Stark shift of 3,3-dichlorooxetane at 40 kV/cm

Treat 3,3-dichlorooxetane (SMILES ClC1(Cl)COC1) as a rigid rotor with principal axes a, b and c, ignoring nuclear spin. Its calculated dipole (B3LYP/def2-SVPD) is 0.3 D along the a axis. With no angular momentum about the field, a state is a function of the field's direction n = (x, y, z) in the frame (a, b, c). In GHz, with its rounded rotational constants, a coupling of 0.5034 per D·kV/cm and L = −i n×∇ on the unit sphere,

H = 2.64 L_x² + 2.3 L_y² + 1.5 L_z² − 6.04x.

Bound its lowest eigenvalue E, and how well 40 kV/cm orients the dipole. All claims are about this model, not about experiment.

Bounds, including derived ones and any figure marked "at least", are rounded outwards (lower ones down, upper ones up). Gaps and percentages come from the printed bounds.

The field term alone gives E ≥ −6.04. To use the kinetic energy, take Barta's bound E ≥ min Hψ/ψ with ψ = exp(k·n). The linear part of this local energy is (3.8k_x − 6.04)x, when k_y = k_z = 0, and the rest is −2.64(n×k)_x² − 2.3(n×k)_y² − 1.5(n×k)_z². Cancelling the linear part, with k ≈ (1.59, 0, 0), proves E ≥ −5.82. The better choice k = (0.9, 0, 0) has

Hψ/ψ ≈ −2.62x − 1.215y² − 1.863z².

Add 1.864(x² + y² + z² − 1), which is zero, and complete the squares:

1.864(x − 0.7028)² + 0.649y² + 0.001z² − 2.7847.

Done in exact fractions, this gives E ≥ −2.785.

From above, k = (1.16, 0, 0) has |⟨n⟩| = coth 2|k| − 1/(2|k|) = 0.588469, with |k| = 1.16000, and energy (0.588469/1.16000)(1.9·1.16² − 6.04·1.16). Hence E ≤ −2.257.

For a convergent ladder, keep the spherical harmonics up to J, and within the rest replace the field term by its minimum, −6.04. That lowers H and leaves only shell J + 1 coupled; higher shells lie above 1.5(J + 2)(J + 3) − 6.04. At J = 0 the coupled levels solve E = −6.04²/[3(−2.240 − E)], the rest of shell 1 lies at −1.900 and −1.100, and the bound is the least of all these.

J | lower | Ritz (upper) | gap/|E| | time
0 | −4.8 | 0 | 211% | 5 ms
1 | −2.45 | −2.07 | 17% | 6 ms
2 | −2.2798 | −2.2714 | 0.37% | 7 ms
3 | −2.277652 | −2.277575 | 0.0034% | 7 ms
4 | −2.2776394 | −2.2776389 | 2.2×10⁻⁵% | 8 ms
5 | −2.2776393 | −2.2776392 | 4.4×10⁻⁶% | 8 ms

So the exponentials miss E by 22% from below and 0.91% from above, and the ladder passes them at J = 1 and J = 2. Second-order perturbation theory, −(6.04²/3.8)/3 = −3.200, is too low by at least 0.92. Harmonic libration about the field, with quanta 4.257 and 5.271, gives half their sum less 6.04, or −1.276, too high by at least 1.0.

E is concave in the field, and its slope against the relative field is −6.04⟨cos⟩, for the angle between dipole and field. At 39.6 and 40.4 kV/cm it is at least −2.24185 and −2.31357, against at most −2.27763 midway. So (−2.24185 + 2.27763)/0.01 ≤ 6.04⟨cos⟩ ≤ (−2.27763 + 2.31357)/0.01, and for 3,3-dichlorooxetane ⟨cos⟩ lies in [0.5923, 0.5951]. The next eigenvalue of this H, 3.8 above E without a field, lies in [3.143670, 3.143671] by the last row's matrices, which is 5.42130 to 5.42132 above it.

Gaps and ratios use the printed bounds unless stated. Intermediate decimals and uncertified values are each rounded from full precision. The comparisons with E use the table's best bounds, which are tighter than the worked exponentials'.